A renormalized lower bound for a spin-½ chain with XXZ, ZXX, X and Z terms

Each site n ∈ ℤ has a spin ½, with Pauli matrices Xₙ, Yₙ, Zₙ, and

H = Σₙ [XₙXₙ₊₁Zₙ₊₂ + ZₙXₙ₊₁Xₙ₊₂ − Xₙ − 0.25 Zₙ].

Bound the ground-state energy per site, e, by consistent marginals that a matrix-product tensor compresses.

Bounds are rounded outwards (lower ones down, upper ones up). Gaps come from the printed numbers.

Take the matrix-product state with A(↑) = [[9, −5], [5, 7]] and A(↓) = [[15, 3], [−3, 3]]. On the entries 11, 12, 22 of a symmetric M, its transfer map M → ΣAMAᵀ is [[306, 0, 34], [0, 74, −26], [34, 52, 58]], with leading eigenvalue 310.48. Contracting with the left and right fixed points [[0.884, 0.013], [0.013, 0.116]] and [[0.884, −0.013], [−0.013, 0.116]] (shown rounded) gives ⟨XₙXₙ₊₁Zₙ₊₂⟩ = −0.4315, ⟨ZₙXₙ₊₁Xₙ₊₂⟩ = −0.4315, ⟨Xₙ⟩ = 0.8412 and ⟨Zₙ⟩ = −0.4251, so e ≤ −1.5979. Bond dimension χ = 48 gives e ≤ −1.64105. The best product state found has −1.49835, which puts the correlation energy at about 0.14270. Gaps to −1.64105, in brackets below, are fractions of that.

Minimizing the energy over density matrices of a window whose left and right marginals agree gives e ≥ −2.201 on 3 sites (392%), −1.839 on 4 (139%), −1.673 on 5 (22%), −1.653 on 6 (8.4%) and −1.653 on 7 (8.4%), the last in 4 s.

Beyond six sites, keep only ω = (1⊗W⊗1)ρ(1⊗W⊗1)ᵀ, of side 4χ², where W sends the inner spins to the product of their matrices: ↑↑ → [[56, −80], [80, 24]], ↑↓ → [[150, 12], [54, 36]], ↓↑ → [[150, −54], [−12, 36]], ↓↓ → [[216, 54], [−54, 0]], and so on. If R and L multiply in one more spin's matrix on the right and on the left, the next length's ω′ ⪰ 0 has tr_right ω′ = (1⊗R)ω(1⊗R)ᵀ and tr_left ω′ = (L⊗1)ω(L⊗1)ᵀ. The true state meets all these conditions whatever the tensor, so each entry below is a lower bound on e. A column ends when it stalls, closes the gap or grows costly.

sites | side of ρ | the tensor above | a χ = 3 tensor with energy −1.6391 | a χ = 4 tensor with energy −1.6399
8 | 256 | −1.652 (7.7%), 0.3 s | −1.6431 (1.4%), 0.8 s | −1.6428 (1.2%), 4 s
12 | 4096 | −1.6501 (6.3%), 0.4 s | −1.64192 (0.61%), 2 s | −1.64143 (0.27%), 17 s
16 | 65536 | −1.6501 (6.3%), 0.6 s | −1.64187 (0.57%), 3 s | −1.64137 (0.22%), 26 s
24 | 2²⁴ | not run | −1.64187 (0.57%), 5 s | −1.64136 (0.22%), 52 s

Compression leaves a gap of 0.00031 at best in this table, 39 times smaller than the 0.01195 of seven full sites. A random χ = 2 tensor gives −1.653 (8.4%) on 12 sites. Altogether −1.64136 ≤ e ≤ −1.64105. The lower bound comes from the table's entry for 24 sites and χ = 4, and the upper from the state with χ = 48, by separate certificates that are not printed.

uncertified mean | optimum on 24 sites, χ = 4 | a trial state of large χ
XₙXₙ₊₁Zₙ₊₂ | −0.4662 | −0.4656
ZₙXₙ₊₁Xₙ₊₂ | −0.4662 | −0.4656
Xₙ | 0.8091 | 0.8101
Zₙ | −0.4004 | −0.4012